A particle in a floor plan of eight rectangles

· A B ·
C D · ·
E F G H

The columns are 1, 3, 1 and 2 wide, and the rows, from the top, 2, 1 and 4 high. Bound the lowest eigenvalue λ of the continuum −∇² in the lettered region, with ψ = 0 on its walls. Which shared edges matter most to the lower bound?

Bounds are rounded outwards (lower ones down, upper ones up). Gaps and losses come from the printed bounds.

Enlarging the region lowers λ, so the enclosing 7×7 box gives λ ≥ π²(1/49 + 1/49) ≥ 0.4028. Rounding it into a disc of the same area 40 also lowers it (Faber–Krahn), so λ ≥ 2.4048²π/40 ≥ 0.4542. Along a wall-to-wall chord of length ℓ, the kinetic energy is at least π²/ℓ² per unit probability. Summed over the axis-parallel chords through a point, 1/ℓ² is 1/49 + 1/49 = 2/49 in F; 1/49 + 1/25 = 74/1225 in E; 1/49 + 1/16 = 65/784 in A, D, G and H; 1/25 + 1/16 = 41/400 in C; 1/16 + 1/4 = 5/16 in B. So λ ≥ 2π²/49 ≥ 0.4028.

The inscribed 7×4 rectangle EFGH gives λ ≤ 65π²/784 ≤ 0.8183. A better trial state mixes the normalized ground states of three rectangles, each extended by zero: u₁ on EFGH (7×4, level 0.8183), u₂ on CDEF (4×5, level 1.012) and u₃ on ADF (3×7, level 1.299). Where they overlap, (∫uᵢuⱼ, ∫∇uᵢ·∇uⱼ) is (0.647, 0.387) for u₁u₂; (0.501, 0.202) for u₁u₃; (0.765, 0.627) for u₂u₃. These are rounded to the safe side, and ψ = 10u₁ + 3u₂ + 3u₃ has ∫ψ² ≥ 200.65 and ∫|∇ψ|² ≤ 149.255, so λ ≤ 0.7439.

Hersch's method gives each shared edge its own number p, and adds p∫ψ² over that edge to the energy on one side and −p∫ψ² on the other, which changes nothing in total. Each rectangle then separates into intervals with these Robin coefficients at their ends (∞ at walls), and λ is at least the lowest rectangle's level. The table gives each interval's two coefficients and its ground state, with rounded constants and coordinates measured within the rectangle, and adds up the exact levels, each rounded down.

rectangle | x ends: ground state | y ends: ground state | level ≥
A | (∞, 1.55): sin(0.876x) | (−0.6, ∞): sinh(0.395(2−y)) | 0.766 − 0.157 = 0.609
B | (−1.55, ∞): sinh(1.36(1−x)) | (∞, ∞): sin(πy/2) | −1.843 + 2.467 = 0.624
C | (∞, −1.43): sinh(1.19x) | (−0.21, ∞): sin(1.42(1−y)) | −1.407 + 2.028 = 0.621
D | (1.43, ∞): sin(0.866(3−x)) | (−0.47, 0.6): sinh(0.382(1−y) + 0.75) | 0.749 − 0.146 = 0.603
E | (∞, −0.87): sin(0.616x) | (∞, 0.21): sin(0.493y) | 0.380 + 0.243 = 0.623
F | (0.87, 0.34): sin(0.531x + 0.55) | (∞, 0.47): sin(0.566y) | 0.281 + 0.320 = 0.601
G | (−0.34, 0.5): sinh(0.0974(1−x) + 0.20) | (∞, ∞): sin(πy/4) | −0.010 + 0.616 = 0.606
H | (−0.5, ∞): (2−x) | (∞, ∞): sin(πy/4) | 0.616

Hence λ ≥ 0.601, set by F. Subdividing tightens this. Each row below uses the optimal p on its grid for the lower bound, and Rayleigh–Ritz with piecewise biquadratic functions for the upper one. Graded parts grow as 1:3:5:… from both ends.

parts per side | numbers p | functions | lower | upper | gap/upper | time
1 | 8 | 17 | 0.604 | 0.669 | 9.7% | 8 ms
2 equal | 48 | 97 | 0.621 | 0.659 | 5.8% | 20 ms
4 equal | 224 | 449 | 0.636 | 0.655 | 2.9% | 30 ms
8 equal | 960 | 1921 | 0.6448 | 0.6528 | 1.2% | 0.1 s
8 graded | 960 | 1921 | 0.6483 | 0.6521 | 0.58% | 0.1 s
16 graded | 3968 | 7937 | 0.6508 | 0.6520 | 0.18% | 0.4 s

The certificate's 0.601 closes 74% of the gap between Faber–Krahn's 0.4542 and the upper bound 0.6520.

The undivided rectangles give 0.6047 with optimal p. Here one edge at a time is held at p = 0, a plain Neumann cut, and the others are re-optimized.

edge | size of its best p | λ ≥ | loss
E–F | 0.88 | 0.4608 | 0.1439
D–F | 0.47 | 0.4835 | 0.1212
F–G | 0.35 | 0.4934 | 0.1113
G–H | 0.51 | 0.5277 | 0.0770
A–D | 0.60 | 0.5434 | 0.0613
C–D | 1.43 | 0.5490 | 0.0557
A–B | 1.56 | 0.5802 | 0.0245
C–E | 0.21 | 0.6041 | 0.0006

The largest p, 1.56 at A–B, isn't the most needed: its two rectangles hold 2.2% of the best trial state, and those of E–F hold 72%.